Moment hierarchy for the spin-1 Heisenberg model on a bond-depleted kagome lattice, J = (1, 0.4, 0.5)

Spins 1 sit on an infinite kagome lattice with 1/6 of its bonds removed. Its 2D cell has nine sites (A1 to A3, B1 to B6), and B5(−1,1) is B5 shifted by (−1,1) cells. Each cell's 15 bonds form three symmetry classes:
class 1, J₁ = 1: A1–B1, A1–B5(−1,1), A2–B4(1,0), A2–B6, A3–B2(0,−1), A3–B3 (making three-site paths)
class 2, J₂ = 0.4: A1–B3, A1–B4, A2–B1, A2–B2, A3–B5, A3–B6 (making three-site paths)
class 3, J₃ = 0.5: B1–B2, B3–B4, B5–B6 (making dimers)
H = Σ J Sᵢ·Sⱼ counts each bond once, with ħ = 1. Bound the ground-state energy per site, e.

Bounds and proved ranges are rounded outwards (lower ends down, upper ends up). Gaps and percentages come from the printed numbers.

Let c₁, c₂, c₃ be the means of ⟨S·S⟩ over each class. Then e = (2/3)c₁ + (4/15)c₂ + (1/6)c₃. Squares give a first bound. Their four-spin terms cancel by S×S = iS, and an unbonded pair is given its extreme S·S.
Let S be A1's spin, and L₁ the sum over B1, B5(−1,1) and L₂ the sum over B3, B4. For U = −3.2 S − L₁ − 0.3 L₂ + iS×(L₁ + 0.3 L₂) and V = 3.2 + S·(L₁ + 0.3 L₂),
  0 ≤ U†·U + V² = 30.72 + 16.2 S·L₁ + 5.49 S·L₂ + 3L₁² + 1.8 L₁·L₂ + 0.27 L₂².
On average S·L₁ = 2c₁, S·L₂ = 2c₂, L₁² ≤ 6, L₁·L₂ ≤ 4 and L₂² = 4 + 2c₃, so 32.4 c₁ + 10.98 c₂ + 0.54 c₃ ≥ −57.
Let S be B1's spin, and L₁ the spin of A1, L₂ the spin of A2 and L₃ the spin of B2. For U = −2.9 S − 0.9 L₁ − 0.4 L₂ − L₃ + iS×(0.9 L₁ + 0.4 L₂ + L₃) and V = 2.9 + S·(0.9 L₁ + 0.4 L₂ + L₃),
  0 ≤ U†·U + V² = 25.23 + 13.23 S·L₁ + 6.48 S·L₂ + 14.4 S·L₃ + 2.43 L₁² + 2.16 L₁·L₂ + 5.4 L₁·L₃ + 0.48 L₂² + 2.4 L₂·L₃ + 3L₃².
On average S·L₁ = c₁, S·L₂ = c₂, S·L₃ = c₃, L₁² = 2, L₁·L₂ ≤ 1, L₁·L₃ ≤ 1, L₂² = 2, L₂·L₃ = c₂ and L₃² = 2, so 13.23 c₁ + 8.88 c₂ + 14.4 c₃ ≥ −44.61.
Multiplying by 0.01539 and 0.011 and adding gives e ≥ −1.36794 + R, with the remainder R = 0.02251 c₁ + 0.000005 c₂ − 0.00005 c₃ (rounded away from zero). Since c₁ ≥ −2, c₂ ≥ −2 and c₃ ≤ 1, R ≥ −0.04508. So e ≥ −1.4131.

Any state bounds e from above. These repeat a unit along the given cell vectors, perhaps with commuting or disjoint gates on top, so that interval arithmetic can evaluate them on the infinite lattice.
optimized unit | repeated by | e ≤
27 unentangled spins | (1,0) (1,−3) | −0.8642
27 spins with 45 commuting gates exp(−iθSᶻSᶻ), one a bond, in local axes | (1,0) (1,−3) | −1.0935
three 9-site clusters | (1,0) (1,−3) | −1.1664
two 9-site clusters joined by six 3-site gates | (1,0) (1,−2) | −1.1701

The matrix ⟨P†Q⟩ over any list of operators is positive semidefinite in every state. A ground state averaged over symmetries keeps its energy, so entries can be equated under translations and 6 point operations, and many vanish or coincide by spin symmetries and time reversal. Optimizing over the remaining entries, or moments, is a semidefinite program, whose dual certificate is verified in interval arithmetic. Lists are centred on A1 and B1, with 1 included, and reach is the sum of an operator's sites' distances from the centre, in bonds. For example, with A1, B1, B3 as sites 0 to 2, the matrix's real part, summed over components, includes
P \ Q | S₀ | S₁ | S₂ | iS₀×S₁ | iS₀×S₂
S₀ | 2 | c₁ | c₂ | −c₁ | −c₂
S₁ | c₁ | 2 | ⟨S₁·S₂⟩ | c₁ | 0
S₂ | c₂ | ⟨S₁·S₂⟩ | 2 | 0 | c₂
iS₀×S₁ | −c₁ | c₁ | 0 | 4 − c₁ − ⟨(S₀·S₁)²⟩ | 2⟨S₁·S₂⟩ − Re⟨(S₀·S₁)(S₀·S₂)⟩
iS₀×S₂ | −c₂ | 0 | c₂ | 2⟨S₁·S₂⟩ − Re⟨(S₀·S₁)(S₀·S₂)⟩ | 4 − c₂ − ⟨(S₀·S₂)²⟩

rung | operators added (how many at each centre) | moments | e ≥ | relative gap to −1.1701 | uncertified c₁, c₂, c₃ | seconds
1 | Sᵢ to reach 1 (5+4) | 8 | −1.7734 | 52% | −2.00, −0.80, −1.36 | <0.1
2 | Sᵢ to reach 4 (37+32) | 103 | −1.7696 | 51% | −2.00, −0.91, −1.17 | <0.1
3 | Sᵢ·Sⱼ on bonds to reach 6 (27+27) | 227 | −1.7696 | 51% | −2.00, −0.91, −1.17 | <0.1
4 | Sᵢ×Sⱼ on bonds to reach 6 (27+27) | 455 | −1.2624 | 7.9% | −1.48, −0.43, −0.98 | 0.1
5 | rank-2 SᵢSⱼ on bonds to reach 6 (27+27) | 455 | −1.2624 | 7.9% | −1.48, −0.43, −0.98 | 0.1
6 | products of spins two steps apart to reach 3 (39+33) | 1027 | −1.2376 | 5.8% | −1.43, −0.34, −1.16 | 0.6
7 | three-spin products to reach 2 (24+12) | 1351 | −1.2332 | 5.4% | −1.43, −0.34, −1.11 | 1
8 | Sᵢ to reach 5 (53+53); Sᵢ×Sⱼ on bonds to reach 8 (52+43); products of spins two steps apart to reach 5 (105+93); three-spin products to reach 5 (64+64) | 4448 | −1.2245 | 4.6% | −1.43, −0.33, −1.08 | 19
Rank 2 is the symmetric traceless part of the tensor product, and pairs two steps apart get all three products. Three-spin products live on connected triples, as Sᵢ(Sⱼ·Sₖ) and Sᵢ·(Sⱼ×Sₖ). The levels of a two-arm star require 2c₁ ≥ −3, but rungs 1, 2 and 3 have −4.00, −4.00 and −4.00. Rung 4 has −2.96.

Starting from rung 7's −1.2332, each group of operators is either dropped or extended by one shell, and the extensions' gains were used to choose rung 8:
operators | e ≥ if dropped | next reach (how many) | moments | e ≥ if extended
Sᵢ | −1.2774 | 5 (53+53) | 1681 | −1.2321
Sᵢ·Sⱼ on bonds | −1.2423 | 7 (43+40) | 1529 | −1.2331
Sᵢ×Sⱼ on bonds | −1.3150 | 7 (43+40) | 1707 | −1.2313
rank-2 SᵢSⱼ on bonds | −1.2332 | 7 (43+40) | 1885 | −1.2332
products of spins two steps apart | −1.2425 | 4 (81+78) | 2005 | −1.2315
three-spin products | −1.2376 | 3 (48+36) | 1731 | −1.2296
Dropping Sᵢ×Sⱼ on bonds costs most, 0.0818 or 130% of that rung's gap. Of the extensions that were run, that of three-spin products gains most, 0.0036 or 5.7% of that rung's gap.

Rung 8 raises the −1.4131 worked out above to −1.2245, with a separate certificate that isn't printed. So −1.2245 ≤ e ≤ −1.1701, which is 0.3059 to 0.3603 below the unentangled state's −0.8642. Diagonalizing 9 sites with periods (1,0) (0,1) gives an uncertified −1.1490, which the upper bound rules out for the infinite lattice. Minimizing and maximizing a mean under rung 7 and e ≤ −1.1701 bounds it too.
symmetry-averaged mean | rung 8, uncertified | best trial state | proved range
c₁ | −1.434 | −1.430 | −1.500 to −1.237
c₂ | −0.333 | −0.108 | −0.756 to 0.039
c₃ | −1.080 | −1.128 | −1.506 to −0.229
S·S on A1–A2 (2 steps) | 0.309 | not run | −0.257 to 0.667
S·S on A1–B2 (2 steps) | 0.570 | not run | −0.012 to 0.816
S·S on A1–B6 (3 steps) | −0.306 | not run | −0.879 to 0.515
S·S on A1–B2(0,−1) (3 steps) | −0.378 | not run | not run
S·S on A1–B1(0,−1) (4 steps) | 0.584 | not run | not run

At other values of the spin S, rung 7 and a state with commuting gates, its repeating unit and angles chosen afresh for each row, give these bounds, beside the rung's uncertified means, all divided by S²:
S | e/S² ≥ | e/S² ≤ | relative gap | c₁ | c₂ | c₃ | S·S on A1–A2
1/2 | −1.5862 | −1.3950 | 14% | −1.89 | −0.37 | −1.38 | 0.22
3/2 | −1.1103 | −1.0113 | 9.8% | −1.28 | −0.39 | −0.91 | 0.38
2 | −1.0510 | −0.9725 | 8.1% | −1.21 | −0.41 | −0.81 | 0.41
5/2 | −1.0162 | −0.9498 | 7.0% | −1.17 | −0.42 | −0.76 | 0.43
3 | −0.9934 | −0.9350 | 6.2% | −1.14 | −0.43 | −0.73 | 0.44